Gap of a frustration-free condensate with 3 modes

N bosons with annihilators a, b, c have the Hamiltonian H/N, where H = 3B₁†B₁ + B₂†B₂ + 3B₃†B₃ + B₄†B₄ + 3B₅†B₅ and
B₁ = a² − ab
B₂ = a² − c²
B₃ = ac − c²
B₄ = b² − bc
B₅ = b² − c²
Bound the least nonzero level Δ as N → ∞.

All bounds are rounded outwards (lower ones down, upper ones up). The percentage width comes from the printed bounds.

H is a sum of positive terms hᵢⱼ, one for each pair of particles. On monomials in the creation operators it acts by differentiation, and is an integer matrix. Two particles: H = [[8,−3,0,0,0,−2], [−6,3,0,0,0,0], [0,0,3,0,0,−6], [0,0,0,8,−1,−6], [0,0,0,−2,1,0], [−2,0,−3,−6,0,14]] on a²,ab,ac,b²,bc,c². So a pair term has norm at most 18.885.

Upper bounds. A condensate φ on which every B vanishes has zero energy. Move one boson to an eigenvector of the weighted sum of ∇B∇Bᵀ/|φ|². That state is an eigenstate of H/N up to an error of order 1/√N, so each nonzero eigenvalue x is at least Δ. For example, by amplitudes a:b:c,
1:1:1 has [[10,−3,−7], [−3,16,−13], [−7,−13,20]]/3, x(3x² − 46x + 151) = 0, so Δ ≤ (23 − 2√19)/3 ≤ 4.7608.

Lower bounds. H² sums products of pair terms that coincide (≥ 0), share one particle (T) or are disjoint (R ≥ 0). If T + tR ≥ κH for n particles and some fixed t, averaging over the n-subsets of N particles gives T + tR(n − 3)/(N − 3) ≥ κH(N − 2)/(n − 2). For large N the left side is at most H², so Δ ≥ κ/(n − 2). For n = 3, κ is the least generalized eigenvalue away from the zero mode. On the class of connected states on which H acts:
a³,a²b,a²c,ab²,abc,ac²,b³,b²c,bc²,c³: H = [[24,−6,0,0,0,−2,0,0,0,0], [−18,14,0,−6,0,0,0,0,−2,0], [0,0,14,0,−3,−6,0,0,0,−6], [0,−6,0,14,−1,−6,0,0,0,0], [0,0,−6,−2,7,0,0,0,−6,0], [−6,0,−6,−6,0,20,0,0,0,−18], [0,0,0,0,0,0,24,−2,−6,0], [0,0,0,0,0,0,−6,10,−2,−18], [0,−2,0,0,−3,0,−18,−2,16,0], [0,0,−2,0,0,−6,0,−6,0,42]], T = [[438,−162,0,36,0,−44,0,0,12,36], [−486,204,0,−102,6,60,0,4,−16,0], [0,0,122,6,−30,−78,0,24,18,−96], [108,−102,6,114,−12,−72,0,0,6,108], [0,12,−60,−24,30,36,0,12,−36,0], [−132,60,−78,−72,18,284,0,72,0,−774], [0,0,0,0,0,0,390,−38,−104,36], [0,4,24,0,6,72,−114,116,−10,−540], [36,−16,18,6,−18,0,−312,−10,130,0], [36,0,−32,36,0,−258,36,−180,0,1230]], κ = −3.118
That proves nothing.

Lower bounds on Δ as n grows. Knabe's version uses only the n-particle gap ε and the pair term's norm, and the other columns are κ/(n − 2):
n | largest matrix | gap ε of H ≥ | Knabe (ε − 18.885)/(n − 2) | t = 0 | t = 1 | t = 100 | seconds
3 | 10 | 4.506 | none | fails (≈ −3.1) | fails (≈ −3.1) | fails (≈ −3.1) | 0.01
4 | 15 | 9.575 | none | fails (≈ −0.83) | 0.365 | 4.52 | 0.02
5 | 21 | 14.67 | none | 0.345 | 1.84 | 4.699 | 0.02
7 | 36 | 24.58 | 1.139 | 1.51 | 3.07 | 4.734 | 0.03
10 | 66 | 39.15 | 2.53 | 2.23 | 3.72 | 4.746 | 0.04
15 | 136 | 63.15 | 3.405 | 2.58 | 4.13 | 4.7526 | 0.09
25 | 351 | 110.8 | 3.99 | 2.78 | 4.41 | 4.7563 | 0.7

So 4.7563 ≤ Δ ≤ 4.7608, a width of 0.095% of the upper bound. A worst state (uncertified) at n = 25, t = 100 has mean composition 35:33:32%, against 33:33:33% (100% in all before rounding) for the best condensate above.